Two strictly correlated electrons in a nanocrystal of 15 cubes

In continuous space, the density ρ is constant on unit cubes, listed with their lowest corners: A (1,0,0) 0.2, B (2,0,0) 0.05, C (0,1,0) 0.1, D (2,1,0) 0.05, E (3,1,0) 0.15, F (1,0,1) 0.2, G (2,0,1) 0.05, H (0,1,1) 0.15, J (1,1,1) 0.2, K (2,1,1) 0.05, L (1,2,1) 0.2, M (0,0,2) 0.2, P (1,0,2) 0.1, Q (0,1,2) 0.2, R (1,1,2) 0.1. Pairs at distance d repel with w = 1/√(d² + 1). V is the least mean repulsion of any plan, a joint distribution of the 2 positions with density ρ.

Bounds on V are rounded outwards (lower ones down, upper ones up), and the constant κ is rounded up. Gaps come from the printed numbers.

With ∫rρ = (2.85, 2.4, 3.05) and ∫r²ρ = 15.50, the mean d² of a pair is at most about 2(15.50 − 23.19/2) = 7.81, which would need a fixed centre of mass. As w is falling and convex in d², V ≥ 0.336.

A plan on cell centres becomes a continuous one, with the same distances, when all particles slide together across their cells. This one gives V ≤ 0.404:
probability | cells | d² | repulsion, rounded
0.1 | AQ | 6 | 0.378
0.1 | AR | 5 | 0.408
0.05 | BQ | 9 | 0.316
0.1 | CP | 6 | 0.378
0.05 | DQ | 8 | 0.333
0.1 | EH | 10 | 0.302
0.05 | EJ | 5 | 0.408
0.2 | FL | 4 | 0.447
0.05 | GH | 5 | 0.408
0.15 | JM | 3 | 0.500
0.05 | KM | 6 | 0.378

For a lower bound, take any plan and round each coordinate up or down at random, independently and without bias, to a mesh of spacing h. That adds a variance of h²/6 on average, so if w″ ≤ κ the repulsion rises by at most κh²/6 for each pair and axis, or κh²/2 in all. Here w″ peaks at d² = 1.5, and κ = 0.203 suffices. Whatever the plan, each cell's weight goes equally to its corners, giving node occupations m. So for any potential u on the nodes, the rounded plan costs at least the mesh bound, Σmu + min(repulsion − Σu), minimized over all their configurations. For h = 1, with an optimal u rounded:
y = 0, z = 0, x = 1, 2, 3: m = 0.025, 0.03125, 0.00625; u = 0.11, 0.097, 0.058
y = 1, z = 0, x = 0, 1, 2, 3, 4: m = 0.0125, 0.0375, 0.0375, 0.03125, 0.01875; u = 0.097, 0.156, 0.141, 0.075, 0.009
y = 2, z = 0, x = 0, 1, 2, 3, 4: m = 0.0125, 0.0125, 0.00625, 0.025, 0.01875; u = 0.079, 0.141, 0.12, 0.058, 0
y = 0, z = 1, x = 1, 2, 3: m = 0.05, 0.0625, 0.0125; u = 0.171, 0.159, 0.097
y = 1, z = 1, x = 0, 1, 2, 3, 4: m = 0.03125, 0.10625, 0.1, 0.04375, 0.01875; u = 0.171, 0.263, 0.22, 0.131, 0.043
y = 2, z = 1, x = 0, 1, 2, 3, 4: m = 0.03125, 0.08125, 0.0625, 0.03125, 0.01875; u = 0.141, 0.22, 0.203, 0.118, 0.03
y = 3, z = 1, x = 1, 2: m = 0.025, 0.025; u = 0.129, 0.116
y = 0, z = 2, x = 0, 1, 2, 3: m = 0.025, 0.0625, 0.04375, 0.00625; u = 0.127, 0.186, 0.171, 0.11
y = 1, z = 2, x = 0, 1, 2, 3: m = 0.06875, 0.14375, 0.0875, 0.0125; u = 0.184, 0.272, 0.251, 0.144
y = 2, z = 2, x = 0, 1, 2, 3: m = 0.04375, 0.10625, 0.06875, 0.00625; u = 0.171, 0.233, 0.22, 0.129
y = 3, z = 2, x = 1, 2: m = 0.025, 0.025; u = 0.144, 0.129
y = 0, z = 3, x = 0, 1, 2: m = 0.025, 0.0375, 0.0125; u = 0.088, 0.127, 0.11
y = 1, z = 3, x = 0, 1, 2: m = 0.05, 0.075, 0.025; u = 0.127, 0.174, 0.159
y = 2, z = 3, x = 0, 1, 2: m = 0.025, 0.0375, 0.0125; u = 0.11, 0.159, 0.129
Rounded down, Σmu is 0.3483 and the minimum is −0.0147, with particles at (0, 1, 0) and (2, 1, 2).

Finer meshes, with upper bounds from sliding plans across cells of side h (the best of which stands for V in gap/V), give
h | nodes | mesh bound | κh²/2, rounded up | V ≥ | V ≤ | gap/V | time
1 | 51 | 0.333 | 0.102 | 0.231 | 0.404 | 47% | 0.02 s
1/2 | 241 | 0.357 | 0.026 | 0.331 | 0.376 | 12% | 0.1 s
1/3 | 661 | 0.3619 | 0.0113 | 0.3506 | 0.3701 | 5.3% | 0.6 s
1/4 | 1401 | 0.3636 | 0.0064 | 0.3572 | 0.3683 | 3.0% | 3 s

Averages over the finest plan (uncertified):
one electron in | its partner's position | distance
A, around (1.5, 0.5, 0.5) | (1.1, 1.6, 2.5) | 2.5
B, around (2.5, 0.5, 0.5) | (0.7, 1.6, 2.1) | 2.7
C, around (0.5, 1.5, 0.5) | (1.7, 1.0, 2.3) | 2.4
D, around (2.5, 1.5, 0.5) | (0.6, 0.9, 2.5) | 2.9
E, around (3.5, 1.5, 0.5) | (0.9, 1.1, 1.8) | 3.0
F, around (1.5, 0.5, 1.5) | (1.3, 2.3, 1.6) | 2.4
G, around (2.5, 0.5, 1.5) | (0.4, 1.6, 1.6) | 2.5
H, around (0.5, 1.5, 1.5) | (2.7, 0.9, 1.3) | 2.6
J, around (1.5, 1.5, 1.5) | (1.3, 0.7, 1.6) | 2.4
K, around (2.5, 1.5, 1.5) | (0.2, 1.0, 1.8) | 2.5
L, around (1.5, 2.5, 1.5) | (1.3, 0.3, 1.7) | 2.4
M, around (0.5, 0.5, 2.5) | (2.0, 1.7, 1.1) | 2.6
P, around (1.5, 0.5, 2.5) | (1.1, 1.8, 0.8) | 2.4
Q, around (0.5, 1.5, 2.5) | (2.1, 0.8, 0.7) | 2.6
R, around (1.5, 1.5, 2.5) | (1.2, 0.8, 0.4) | 2.5